Lehmann's bounds on two ³B₁g levels of He₄H₂⁸⁺ (regular hexagon, R = 1.25 bohr)

Two electrons move in the continuum around fixed nuclei: He(1), He(2), H(1), He(3), He(4) and H(2) go round a regular hexagon of side R, where R = 1.25. In atomic units Ĥ = h₁ + h₂ + 1/r₁₂, with h = −∇²/2 − 2/r_He(1) − 2/r_He(2) − 1/r_H(1) − 2/r_He(3) − 2/r_He(4) − 1/r_H(2). Energies omit the nuclear repulsion, 4·2/1.25 + 2·4/1.25 + 4·2/2.165 + 2·4/2.165 + 1/2.5 + 2·4/2.5 ≈ 23.790. The point group is D2h, with He(1) at (−0.63, −1.08, 0) and H(1) at (1.25, 0, 0) and the others placed by symmetry. In the sector ³B₁g (transforming like xy), the levels are E₀ ≤ E₁ ≤ …, with each multiplet counted once. Enclose the lowest few together.

Energy bounds are rounded outwards (lower ones and ρ down, upper ones up), and certified gaps are rounded up. The height above E₀ and its percentage come from the printed bounds.

The states of h below −2.51 are counted by the eigenvalues above 1 of its Birman–Schwinger kernel. Expanding that in 1710 Sturmians, with a bound on the rest, shows that eigenvalue number 24 is at most 0.974, so there are only 23: 6×ag + 4×b₂u + 4×b₃u + 2×b₁g + 4×b₁u + b₃g + b₂g + au. Gaussian orbitals |i⟩ approximate those, and b₃u more allow for correlation. Bounds on their residuals prove h ≥ Σ eᵢ|i⟩⟨i| − 2.51(1 − P), where P projects on all 24. These are the main ones used below, with their radius about the centre of charge, their mean inverse distance from each kind of centre (which shows where they sit) and their e:

orbital | √⟨r²⟩ | ⟨1/r_He(1)⟩ | ⟨1/r_H(1)⟩ | e
1ag | 1.20 | 0.94 | 0.72 | −7.292
1b₂u | 1.33 | 1.01 | 0.63 | −6.834
1b₃u | 1.36 | 0.88 | 0.84 | −6.158
1b₁g | 1.46 | 1.01 | 0.65 | −5.603
2ag | 1.4 | 0.78 | 0.81 | −4.986
3ag | 1.7 | 0.63 | 0.80 | −4.289
2b₃u | 1.6 | 0.79 | 0.88 | −4.111
3b₃u | 2.3 | 0.50 | 0.55 | −3.274
2b₁g | 2.6 | 0.50 | 0.43 | −2.855

Without repulsion a configuration has its bare energy, the sum of its e. A state with an electron outside P is only known to lie above −7.292 − 2.51 = −9.802, a ceiling on every bound from these orbitals. Bazley's projection restores part of the repulsion: by Cauchy–Schwarz, 1/r₁₂ is at least the operator that is (Q r₁₂ Q)⁻¹ on a set Q of configurations and 0 elsewhere, so that replacement lowers every level.

Alone in Q, a configuration is lifted by 1/⟨r₁₂⟩, which is less than its true ⟨1/r₁₂⟩, while the others stay at their bare energies. The lowest few are:

sector | configuration | bare | ⟨r₁₂⟩ | bare + 1/⟨r₁₂⟩ | ⟨1/r₁₂⟩
³B₁g | 1b₂u 1b₃u | −6.834 − 6.158 = −12.992 | 1.811 | −12.44 | 0.626
³B₁g | 1ag 1b₁g | −7.292 − 5.603 = −12.895 | 1.795 | −12.34 | 0.634
³B₁g | 1b₂u 2b₃u | −6.834 − 4.111 = −10.945 | 1.974 | −10.44 | 0.598
³B₁g | 1b₁g 2ag | −5.603 − 4.986 = −10.589 | 1.902 | −10.06 | 0.640
³B₁g | 1ag 2b₁g | −7.292 − 2.855 = −10.147 | 2.734 | −9.78 | 0.435
³B₁g | 1b₂u 3b₃u | −6.834 − 3.274 = −10.108 | 2.525 | −9.71 | 0.477
³B₁g | 1b₁g 3ag | −5.603 − 4.289 = −9.892 | 2.062 | −9.41 | 0.581

That projection supplies a ρ ≤ Eₙ. Take the lowest n Ritz functions ψ of K correlated Gaussians, with upper bounds λ and residuals r = (Ĥ − λ)ψ. If their matrix of (Ĥ − x)(Ĥ − ρ) has k negative eigenvalues, then at least k levels lie between x and ρ, so Eₙ₋ₖ > x. That is Lehmann's bound. Even with half its kinetic energy, h is certified to stay above −10.6. So with T the electrons' kinetic energy and any s > 0, Ĥ + c ≥ (T + s)/2 for c = 21.2 + s/2. Dividing the product by Ĥ + c gives a weighted bound, in which (ρ + c)μ takes the place of ‖r‖² when x is near λ, for a certified μ ≥ 2⟨r|(T + s)⁻¹|r⟩. For comparison, "one by one" estimates the gap from applying that to single functions from the top down, each taking as its ρ the better of the result for the level above and Bazley's bound on it.

³B₁g has 6·2 (ag⊗b₁g) + 4·5 (b₂u⊗b₃u) + 4·1 (b₁u⊗au) + 1·1 (b₃g⊗b₂g) = 37 configurations. With Q made from the lowest orbitals:

orbitals | size of Q | E₀ ≥ | E₁ ≥ | E₂ ≥
3 | 1 | −12.895 | −12.440 | −10.945
4 | 2 | −12.463 | −12.301 | −10.945
6 | 3 | −12.448 | −12.300 | −10.945
9 | 5 | −12.446 | −12.284 | −10.419
13 | 11 | −12.441 | −12.273 | −10.416
23 | 33 | −12.434 | −12.267 | −10.414
24 | 37 | −12.433 | −12.266 | −10.404

Take n = 2, ρ = −10.404, s = 5 and c = 23.7. In brackets is each Ritz value's gap to its weighted lower bound, with both rounded outwards:

K | λ₀ | λ₁ | seconds
8 | −12.357 (0.644) | −12.179 (0.639) | 0.2
16 | −12.402 (0.194) | −12.218 (0.221) | 0.7
32 | −12.413 (0.052) | −12.230 (0.058) | 1.9
64 | −12.4170 (0.0098) | −12.233 (0.012) | 7.5
128 | −12.4176 (0.0015) | −12.2344 (0.0016) | 30
256 | −12.41770 (0.00019) | −12.23456 (0.00022) | 130

At K = 256, the certified gaps compare with the estimates from the matrix's diagonal alone:

level | ‖r‖²/(ρ − λ) | unweighted gap | μ(ρ + c)/(ρ − λ) | weighted gap | one by one
E₀ | 0.252/2.01370 ≈ 0.13 | 0.13 | 2.77×10⁻⁵·13.296/2.01370 ≈ 0.00018 | 0.00019 | 0.0017
E₁ | 0.248/1.83056 ≈ 0.14 | 0.14 | 2.82×10⁻⁵·13.296/1.83056 ≈ 0.00020 | 0.00022 | 0.00020

level | leading configurations (uncertified) | best enclosure | height above E₀
E₀ | 1b₂u 1b₃u 77%, 1ag 1b₁g 21% | [−12.41789, −12.41770] | —
E₁ | 1ag 1b₁g 77%, 1b₂u 1b₃u 21% | [−12.23478, −12.23456] | [0.18292, 0.18333] (±0.11%)